Temple and Schur bounds for Fe₄ as a sulfide-bridged chain

Sites 1, 4 are Fe²⁺ (s = 2); sites 2, 3 are Fe³⁺ (s = 5/2). H = Σ J Sᵢ·Sⱼ over 3 bonds (model values, cm⁻¹):
J = 400 on 2–3
J = 280 on 3–4
J = 250 on 1–2
Bound E(S), the lowest energy of total spin S, and find the ground state's spin.

Bounds are rounded outwards (lower ones down, upper ones up), and the squared elements w and the terms of Schur's sum are rounded up. Errors and differences come from the printed numbers.

With S(…) summing spins, H is H₀ = 400 S(2,4)·S₃ plus V = 250 S₁·S₂ − 120 S₃·S₄. If S(2,4) and S(2,3,4) have spins a and b, H₀ has Kambe's levels ε = −200 a(a+1) + 200 b(b+1) − 1750. Piece by piece,
  250 S₁·S₂ ≥ −250×2×(5/2 + 1) = −1750
  −120 S₃·S₄ ≥ −120×(5/2)×2 = −600
So V ≥ −1750 − 600 = −2350.

By Weyl, a sector's nth level is at least its nth ε − 2350; ρ is this bound for n = 2. Its first Kambe state has ⟨H⟩ = η ≥ E, where each bond of V adds J × projection factors × the dot product of the groups it joins. V's squared elements w to other states follow from 6j symbols, and only nonzero ones are listed. Temple gives E ≥ η − Σw/(ρ − η) if η < ρ. The Schur complement gives E ≥ L if L < ρ and Σ w/(ε − 2350 − L) ≤ η − L.

S = 0, 5 multiplets: (a, b) = (9/2, 2) at ε = −5500, (7/2, 2) at −3700, (5/2, 2) at −2300, (3/2, 2) at −1300, …
  η = −5500 + 250×(55/54)×(−6) − 120×(4/9)×(−55/4) = −56650/9, between −6294.45 and −6294.44, and ρ = −6050.
  To (7/2, 2) at −3700: w = (250 − 120)²×125/81 < 26081
  Temple: E ≥ −6294.45 − 26081/244.44 ≥ −6401.2.
  Schur: L = −6374.8 works, as 26081/324.8 ≤ 80.3 ≤ 80.35.

S = 1, 13 multiplets: (a, b) = (9/2, 2) at ε = −5500, (7/2, 1) at −4500, (9/2, 3) at −4300, (7/2, 2) at −3700, …
  η = −5500 + 250×(55/54)×(−5) − 120×(4/9)×(−55/4), between −6039.82 and −6039.81, and ρ = −6850.
  To (7/2, 1) at −4500: w = 250²×5/4 = 78125
  To (9/2, 3) at −4300: w = 250²×1375/1458 < 58943
  To (7/2, 2) at −3700: w = (5×250 − 6×120)²×125/2916 < 12042
  To (7/2, 3) at −2500: w = 250²×10/729 < 857.4
  Temple fails, as η ≥ ρ.
  Schur: L = −6959.3 works, as 78125/109.3 + 58943/309.3 + 12042/909.3 + 857.4/2109.3 ≤ 714.78 + 190.57 + 13.25 + 0.41 = 919.01 ≤ 919.48.

S = 2, 18 multiplets: (a, b) = (9/2, 2) at ε = −5500, (7/2, 1) at −4500, (9/2, 3) at −4300, (7/2, 2) at −3700, …
  η = −5500 + 250×(55/54)×(−3) − 120×(4/9)×(−55/4) = −49775/9, between −5530.56 and −5530.55, and ρ = −6850.
  To (7/2, 1) at −4500: w = 250²×35/12 < 182292
  To (9/2, 3) at −4300: w = 250²×1375/567 < 151566
  To (7/2, 2) at −3700: w = (250 − 2×120)²×125/324 < 38.59
  To (7/2, 3) at −2500: w = 250²×20/567 < 2205
  Temple fails, as η ≥ ρ.
  Schur: L = −7019.3 works, as 182292/169.3 + 151566/369.3 + 38.59/969.3 + 2205/2169.3 ≤ 1076.74 + 410.42 + 0.04 + 1.02 = 1488.22 ≤ 1488.74.

S = 3, 20 multiplets: (a, b) = (9/2, 2) at ε = −5500, (7/2, 1) at −4500, (9/2, 3) at −4300, (7/2, 2) at −3700, …
  η = −5500 + 0 − 120×(4/9)×(−55/4) = −14300/3, between −4766.67 and −4766.66, and ρ = −6850.
  To (7/2, 1) at −4500: w = 250²×10/3 < 208334
  To (9/2, 3) at −4300: w = 250²×1375/378 < 227348
  To (7/2, 2) at −3700: w = 120²×125/81 < 22223
  To (7/2, 3) at −2500: w = 250²×10/189 < 3307
  Temple fails, as η ≥ ρ.
  Schur: L = −6987.1 works, as 208334/137.1 + 227348/337.1 + 22223/937.1 + 3307/2137.1 ≤ 1519.58 + 674.43 + 23.72 + 1.55 = 2219.28 ≤ 2220.43.

Diagonalization certifies −6306.9342 ≤ E(0) ≤ −6306.9341. Errors from that upper end, relative to η − E ≈ −6294.44 + 6306.9341 = 12.4941, with Schur and Ritz keeping the lowest Kambe states exactly:
  Weyl: ≥ −7850 (12350%)
  Temple: ≥ −6401.2 (754%)
  1 state: ≥ −6374.8 (543%), ≤ −6294.44 (100%)
  2 states: ≥ −6307.11 (1.4%), ≤ −6306.80 (1.1%)
  3 states: ≥ −6306.9351 (<0.01%), ≤ −6306.9330 (<0.01%)
Second-order perturbation theory, −6294.44 − 26081/1800 ≈ −6308.9, is too low by 16% of η − E.

For other spins Weyl gives E(4) ≥ −7850 from (9/2, 2), E(5) ≥ −6650 from (9/2, 3), E(6) ≥ −5050 from (9/2, 4), and no less for the rest. Schur improves that to E(4) ≥ −6725.6 and E(5) ≥ −5178.5. That leaves S = 0, 1, 2, 3 and 4 open. With every sector diagonalized, E(0) ≤ −6306.9341 and any other spin has E ≥ −6158.7, so 0 is lowest, by at least 148.2341 cm⁻¹.